A quantum dot of ten unit cubes in two layers

Layer 1:
A B · ·
C D E ·
F G H I

Layer 2:
· · · ·
· · · ·
J · · ·

Layers are stacked along z, with x to the right and y up the page. Bound the lowest eigenvalue λ of the continuum −∇² in the union of A to J, with ψ = 0 on its surface. Where is the coarse lower bound's slack?

Bounds are rounded outwards (lower ones down, upper ones up). Gaps come from the printed bounds.

Enlarging the dot lowers λ, so the enclosing 4×3×2 box gives λ ≥ π²(1/16 + 1/9 + 1/4) ≥ 4.180. The ball of the same volume 10, with a radius just under 1.3366, lies lower too (Faber–Krahn), so λ ≥ π²/1.3366² ≥ 5.524. Along a wall-to-wall chord of length ℓ, the kinetic energy is at least π²/ℓ² per unit probability. Summed over the axis-parallel chords through a point, 1/ℓ² is 1/16 + 1/9 + 1/4 = 61/144 in F; 1/16 + 1/9 + 1 = 169/144 in G; 1/9 + 1/9 + 1 = 11/9 in C and D; 1/16 + 1/4 + 1 = 21/16 in H; 1/9 + 1/4 + 1 = 49/36 in A, B and E; 1/16 + 1 + 1 = 33/16 in I; and no less in J. So λ ≥ 61π²/144 ≥ 4.180.

A plane section, which costs at least its own lowest level (certified separately), can replace two of the chords. Each cube then pays for its section and for the chord normal to it.

normal | sections and their lower bounds | a cheapest cube | λ ≥
x | ACFJ 9.35; BDG 10.96; EH 12.33; I 19.73 | F: 9.35 + π²/16 | 9.96
y | FGHIJ 9.31; CDE 10.96; AB 12.33 | F: 9.31 + π²/9 | 10.40
z | ABCDEFGHI 2.69; J 19.73 | F: 2.69 + π²/4 | 5.15

The inscribed 2×3×1 box ABCDFG gives λ ≤ 49π²/36 ≤ 13.44. A better trial state mixes the normalized ground states of three boxes, each extended by zero: u₁ on ABCDFG (2×3×1, level 13.44), u₂ on CDEFGH (3×2×1, level 13.44) and u₃ on FJ (1×1×2, level 22.21). Where they overlap, (∫uᵢuⱼ, ∫∇uᵢ·∇uⱼ) is (0.656, 7.92) for u₁u₂; (0.129, 0.779) for u₁u₃ and u₂u₃. These are rounded to the safe side, and ψ = 5u₁ + 5u₂ + u₃ has ∫ψ² ≥ 86.38 and ∫|∇ψ|² ≤ 1105.79, so λ ≤ 12.81.

Hersch's method gives each shared face its own number p, and adds p∫ψ² over that face to the energy on one side and −p∫ψ² on the other, which changes nothing in total. Each cube then separates into intervals with these Robin coefficients at their ends (∞ at walls), and λ is at least the lowest cube's level. The table gives each interval's two coefficients and its ground state, with rounded constants and coordinates measured within the cube, and adds up the exact levels, each rounded down.

cube | x ends: ground state | y | z | level ≥
A | (∞, −0.4): sin(1.26x) | (−0.8, ∞): sin(0.759(1−y)) | (∞, ∞): sin(πz) | 1.59 + 0.57 + 9.86 = 12.02
B | (0.4, ∞): sin(1.79(1−x)) | (−1.3, ∞): sinh(0.978(1−y)) | (∞, ∞): sin(πz) | 3.20 − 0.96 + 9.86 = 12.10
C | (∞, −0.2): sin(1.43x) | (−0.4, 0.8): sin(0.266(1−y) + 0.32) | (∞, ∞): sin(πz) | 2.05 + 0.07 + 9.86 = 11.98
D | (0.2, 1.2): cos(1.04x − 0.19) | (0.2, 1.3): cos(1.07y − 0.19) | (∞, ∞): sin(πz) | 1.09 + 1.14 + 9.86 = 12.09
E | (−1.2, ∞): sinh(0.790(1−x)) | (0.2, ∞): sin(1.69(1−y)) | (∞, ∞): sin(πz) | −0.63 + 2.85 + 9.86 = 12.08
F | (∞, 0.3): sin(1.74x) | (∞, 0.4): sin(1.79y) | (∞, 2.8): sin(2.43z) | 3.03 + 3.20 + 5.89 = 12.12
G | (−0.3, 0.7): sin(0.409(1−x) + 0.53) | (∞, −0.2): sin(1.43y) | (∞, ∞): sin(πz) | 0.16 + 2.05 + 9.86 = 12.07
H | (−0.7, 2.8): sin(0.287(1−x) + 0.10) | (∞, −0.2): sin(1.43y) | (∞, ∞): sin(πz) | 0.08 + 2.05 + 9.86 = 11.99
I | (−2.8, ∞): sinh(2.78(1−x)) | (∞, ∞): sin(πy) | (∞, ∞): sin(πz) | −7.72 + 9.86 + 9.86 = 12.00
J | (∞, ∞): sin(πx) | (∞, ∞): sin(πy) | (−2.8, ∞): sinh(2.78(1−z)) | 9.86 + 9.86 − 7.72 = 12.00

Hence λ ≥ 11.98, set by C, which beats the planes' 10.40. Subdividing tightens this. Each row below uses the optimal p on its grid for the lower bound, and Rayleigh–Ritz with piecewise triquadratic functions for the upper one. Graded parts grow as 1:3:5 from both ends.

parts per side | numbers p | functions | lower | upper | gap/upper | time
1 | 12 | 25 | 12.07 | 12.61 | 4.3% | 7 ms
2 equal | 168 | 387 | 12.19 | 12.50 | 2.5% | 30 ms
4 equal | 1632 | 4039 | 12.29 | 12.41 | 0.97% | 0.3 s
4 graded | 1632 | 4039 | 12.325 | 12.408 | 0.67% | 0.3 s
6 graded | 5832 | 14795 | 12.356 | 12.395 | 0.31% | 2.1 s

With undivided cubes, the best p makes all 10 levels equal, and their Lagrange multipliers act as probabilities. On the best trial state the 10 inequalities have a total slack of 12.395 − 12.07 ≈ 0.33. The shares, uncertified, are:

cube | multiplier | trial probability | slack
D | 31.5% | 33.4% | 18.4%
G | 17.5% | 18.2% | 5.4%
C | 17.0% | 17.6% | 5.3%
F | 14.7% | 11.4% | 53.7%
E | 5.1% | 5.4% | 3.6%
B | 4.5% | 4.9% | 3.0%
H | 4.5% | 4.7% | 3.3%
A | 3.3% | 3.7% | 0.3%
J | 1.8% | 0.6% | 6.7%
I | 0.1% | 0.1% | 0.3%